Ground-state conditions on ⟨ZZ⟩ for the transverse-field Ising antiferromagnet on the kagome lattice, h = 2.5

Spins 1/2 with Pauli matrices X, Y, Z sit on the infinite kagome lattice (3.6.3.6). Its 2D cell has three sites (A1 to A3), and A2(0,1) is A2 shifted by (0,1) cells. Each cell's six bonds are equivalent, with J = 1: A1–A2, A1–A2(0,1), A1–A3, A1–A3(−1,1), A2–A3, A2–A3(−1,0).
H = Σ J ZᵢZⱼ − h Σ Xᵢ counts each bond once, with h = 2.5. Bound z, the mean of ⟨ZZ⟩ over the bonds, from both sides, for every periodic state that has the least energy per site, e.

Bounds and ranges are rounded outwards (lower ends down, upper ends up), and a tiny safety margin can shift even round values. Widths and percentages come from the printed numbers.

Let z be the mean of ⟨ZZ⟩ over the bonds and x that of ⟨X⟩ over the sites. Then e = 2z − 2.5 x. A ground state is stationary, ⟨[H, O]⟩ = 0 for any local O. It is also stable, ⟨P†[H, P]⟩ ≥ 0, as no local operator P can lower its energy (Bratteli–Kishimoto–Robinson). Both conditions are linear in the state, so they survive averaging over symmetries.

Call A1 site 0 and its neighbours A2, A3, A2(0,1), A3(−1,1) sites 1 to 4. Then
  [H, Z₀]/2i = 2.5 Y₀
  [H, Y₀]/2i = −2.5 Z₀ − X₀Z₁ − X₀Z₂ − X₀Z₃ − X₀Z₄
For P = aZ₀ + ibY₀, stability reads a²(2.5 x) + 2ab(2.5) + b²(2.5 x − 4z) ≥ 0 for all real a and b. So x > 0 and, since |⟨ZZ⟩| ≤ 1, the determinant gives 2.5 x² + 4x ≥ 2.5. That alone proves x ≥ 0.480.
Stationarity of Y₀Z₁, with equivalent strings merged, is
  −x + 2.5 ⟨Y₀Y₁⟩ − 2.5 z − ⟨X₀Z₁Z₂⟩ − ⟨X₀Z₁Z₃⟩ − ⟨X₀Z₁Z₄⟩ = 0.

Any state bounds e from above. These repeat a unit along the given cell vectors, perhaps with commuting or disjoint gates on top, so that interval arithmetic can evaluate them on the infinite lattice.
optimized unit | repeated by | e ≤
three unentangled spins | (1,0) (0,1) | −2.5 + 10⁻⁶
three spins with 6 commuting gates exp(−iθSᶻSᶻ), one a bond, in local axes | (1,0) (0,1) | −2.6582
one 12-site cluster | (2,0) (0,2) | −2.6241
one 12-site cluster joined by two 4-site gates | (2,0) (0,2) | −2.6642

The matrix ⟨P†Q⟩ over any list of operators is positive semidefinite in every state. A ground state averaged over symmetries keeps its energy, so entries can be equated under translations and 12 point operations, and many vanish or coincide by spin symmetries and time reversal. Optimizing over the remaining entries, or moments, is a semidefinite program, whose dual certificate is verified in interval arithmetic. The list is centred on A1, with 1 included, and reach is the sum of an operator's sites' distances from the centre, in bonds. This positivity uses X, Y, Z to reach 3 (81); H's own bond strings to reach 5 (34); other Pauli strings on bonds to reach 3 (112); products of spins two steps apart to reach 2 (108). Stability uses X, Y, Z to reach 3 (81); bond strings to reach 2 (54). The equations come from those short products O of two listed operators whose commutator needs no new moment. Each row minimizes and maximizes z, and also e where no trial energy is assumed.
row | constraints | moments | equations | z | width, of the possible 2 | e | seconds for z
1 | positivity, and e at most the unentangled state's | 1062 | 0 | −0.273 to 0.001 | 14% | ≥ −2.6670 | 3
2 | positivity, and e at most the best trial state's | 1062 | 0 | −0.171 to −0.134 | 1.9% | ≥ −2.6670 | 4
3 | positivity and stationarity, with no trial state | 1062 | 49 | −0.332 to 0.690 | 51% | −2.6670 to 2.8273 | 3
4 | row 3, and stability for P on one site | 1062 | 49 | −0.181 to −0.120 | 3.1% | −2.6670 to −2.5115 | 3
5 | row 3, and stability for sums of one-site operators | 1105 | 62 | −0.158 to −0.147 | 0.55% | −2.6670 to −2.6402 | 4
6 | row 5, with bond strings in those sums | 1446 | 144 | −0.154 to −0.151 | 0.15% | −2.6670 to −2.6659 | 9
7 | row 6 without stationarity | 1446 | 0 | −0.157 to −0.149 | 0.40% | −2.6670 to −2.6656 | 8
8 | row 6, and e at most the best trial state's | 1446 | 144 | −0.154 to −0.151 | 0.15% | ≥ −2.6670 | 7
9 | row 8 with longer lists | 3541 | 181 | −0.153 to −0.152 | 0.050% | ≥ −2.6669 | 65

A row inherits any bound of a row whose constraints it includes, where that is tighter than its own solve gave. Row 9 takes X, Y, Z to reach 4 (135); other Pauli strings on bonds to reach 4 (144); products of spins two steps apart to reach 3 (180); three-spin products to reach 2 (162) for positivity. The trial energy alone (row 2) leaves a window of 0.037, stability and stationarity alone (row 6) leave 0.003, and together (row 8) they leave 0.003. With no wavefunction at all, the conditions prove e ≤ −2.6659, which beats every trial state here.

The rows' certificates aren't printed. Row 9 gives the best lower bound on e, and row 6 the best upper one. So −2.6669 ≤ e ≤ −2.6659. Diagonalizing 12 sites with periods (2,−2) (1,1) gives an uncertified −2.6695, which the lower bound rules out for the infinite lattice.
The result is −0.153 ≤ z ≤ −0.152, from row 9. The unentangled state has 0.000, which is ruled out, and the best trial state has −0.148, which is ruled out. Row 8 also bounds other symmetry-averaged means:
mean | proved range
x | 0.943 to 0.946
ZZ on A1–A2(1,0) (2 steps apart) | 0.031 to 0.038
ZZ on A1–A1(0,1) (2 steps apart) | 0.027 to 0.036
ZZ on A1–A1(1,0) (3 steps apart) | −0.022 to −0.008
ZZ on A1–A2(−1,0) (3 steps apart) | −0.012 to 0.001
ZZ on A1–A1(1,1) (4 steps apart) | −0.011 to 0.014

At other fields, row 6 needs no trial state to give:
h | z | e | width of e's range, relative to its lower end
1 | −0.279 to −0.244 | −1.3277 to −1.2775 | 3.8%
1.5 | −0.220 to −0.208 | −1.7495 to −1.7373 | 0.70%
2 | −0.181 to −0.176 | −2.2002 to −2.1971 | 0.14%
3 | −0.134 to −0.132 | −3.1432 to −3.1426 | 0.019%
3.5 | −0.118 to −0.117 | −3.6253 to −3.6249 | 0.011%
4.5 | −0.096 to −0.095 | −4.6002 to −4.6000 | 0.0043%